How a Zeeman field on C2 polarizes the rest of diformamide

Diformamide, C₂H₃NO₂, is the planar all-trans zigzag O–CH–NH–CH–O, numbered 1 to 5 in that order. Its chain bonds lie in the yz plane at ±30° to +y, with the even atoms towards +z, and all its angles are 120°. Its bonds, and their symmetric copies, are O1–C2 = 1.21, C2–N3 = 1.39, C–H = 1.09 and N–H = 1.01 Å. Ĥ is the Coulomb Hamiltonian of 6 π electrons (32 more are frozen) in 5 orbitals: π₁² π₂² π₃² of Hartree–Fock (RHF) in cc-pVDZ, and the 2 virtual π combinations closest to the STO-3G space. Its rounded integrals define a finite-basis problem, not the continuum one. Energies are in Eh, with totals counted from E(RHF) = −281.688 Eh. The Fock levels are π₁ −0.627 (37% on N3), π₂ −0.545 (32% each on O1 and O5), π₃ −0.429 (47% on N3), π₄ 0.202 (32% each on C2 and C4) and π₅ 0.291 (30% each on C2 and C4). Percentages are uncertified weights of orbitals on atoms and, below, of vectors in excitations i → a of the RHF determinant (only the largest are listed).

ψ is the lowest of 28 ¹A₁ states (in C₂v), with energy E₀. Let O_b be the π spin S_z on atom b, in Löwdin-orthogonalized projections of the valence STO-3G functions. Adding −εO_a to Ĥ, where a is C2, changes ⟨O_b⟩ by εR_b to first order. Bound R_b, first when b is C4. Bounds are rounded outwards. Widths are taken from the printed bounds; other table entries, intermediate steps and diagnostics use unrounded values.

As an exception, the self-response's ratio to the uncoupled one comes from the printed numbers. Its range is rounded outwards.

R_b = 2⟨f|K⁻¹|g⟩, where K = Ĥ − E₀, and f and g are O_aψ and O_bψ, both triplets. An untimed diagonalization, then verified, supplies ψ and the gap in K ⪰ Δ for each symmetry in which f has a part:
symmetry | states | lowest state | Δ | f consists of | ‖f‖ | ‖g‖ | ⟨f, g⟩
³A₁ | 21 | 51% π₂ → π₄ | 0.273 | 50% π₂ → π₄ and 45% π₁ → π₅ | 0.2748 | 0.2748 | 0.0755
³B₂ | 24 | 66% π₃ → π₄ | 0.253 | 48% π₁ → π₄ and 45% π₂ → π₅ | 0.2733 | 0.2733 | −0.0747

For any x and y, with residuals r = f − Kx and s = g − Ky, J = ⟨f, y⟩ + ⟨x, s⟩ is off by ⟨r|K⁻¹|s⟩. As ‖2K⁻¹ − 1/Δ‖ ≤ 1/Δ, R_b lies in 2J + (⟨r, s⟩ ± ‖r‖‖s‖)/Δ, summed over symmetries (Barnsley–Robinson). With x = y = 0 this is (0.07552 ± 0.2748×0.2748)/0.273 + (−0.07471 ± 0.2733×0.2733)/0.253 ≈ [−0.60, 0.56]. Taking x = f/ω, with f's mean excitation energy ω = 0.344 and 0.349, and y likewise, gives 0.0101 + (0.007100 ± 0.08426×0.08426)/0.273 + (−0.005745 ± 0.07579×0.07579)/0.253 ≈ [−0.036, 0.063]. Later rows make J stationary in larger spaces: the span of O_cψ over all atoms c, or excitations of the determinant. Widths are relative to the uncertified R_b = 0.00936.
x and y | dimension | ms | 2J | centre shift | ± | R_b | relative width | R_a
x = y = 0 | 0 | 0.8 | 0 | −0.019 | 0.572 | [−0.60, 0.56] | 12400% | [0.00, 1.15]
x ∝ f, y ∝ g | 2 | 0.9 | 0.0101 | 0.0033 | 0.0487 | [−0.036, 0.063] | 1060% | [0.867, 0.965]
span of all O_cψ | 4 | 1 | 0.0074 | 0.0019 | 0.0065 | [0.002, 0.016] | 150% | [0.928, 0.942]
singles | 6 | 0.9 | 0.011 | −0.01 | 0.225 | [−0.23, 0.23] | 4910% | [0.83, 1.29]
up to doubles | 24 | 0.9 | 0.01 | −0.008 | 0.21 | [−0.21, 0.22] | 4590% | [0.84, 1.27]
up to triples | 42 | 1 | 0.00937 | −0.000044 | 0.000366 | [0.00896, 0.00970] | 7.9% | [0.93354, 0.93428]

The 4 vectors made from the correlated ψ give an interval 31 times narrower than the 24 excitations of the determinant.

For all atoms, beside the uncertified sum over uncoupled RHF orbitals:
b | bonds from C2 | ⟨f, g⟩ | uncoupled | x ∝ f, y ∝ g | span of all O_cψ | up to triples | first of all the trial spaces to fix the sign
C2 | 0 | 0.1502 | 0.285 | [0.867, 0.965] | [0.928, 0.942] | [0.93354, 0.93428] | x ∝ f, y ∝ g
O1 | 1 | −0.1273 | −0.233 | [−0.927, −0.872] | [−0.911, −0.899] | [−0.90368, −0.90333] | x ∝ f, y ∝ g
N3 | 1 | −0.0234 | −0.048 | [−0.072, −0.037] | [−0.053, −0.042] | [−0.04765, −0.04714] | x ∝ f, y ∝ g
C4 | 2 | 0.0008 | 0.0004 | [−0.036, 0.063] | [0.002, 0.016] | [0.00896, 0.00970] | span of all O_cψ
O5 | 3 | −0.0004 | −0.005 | [−0.023, 0.032] | [0.002, 0.014] | [0.00749, 0.00784] | span of all O_cψ

Alternation of the sign with the number of bonds provably fails at O5. The uncoupled estimate has the wrong sign at O5. By the best bounds on R_a, the self-response is 3.27 to 3.28 times the uncoupled one.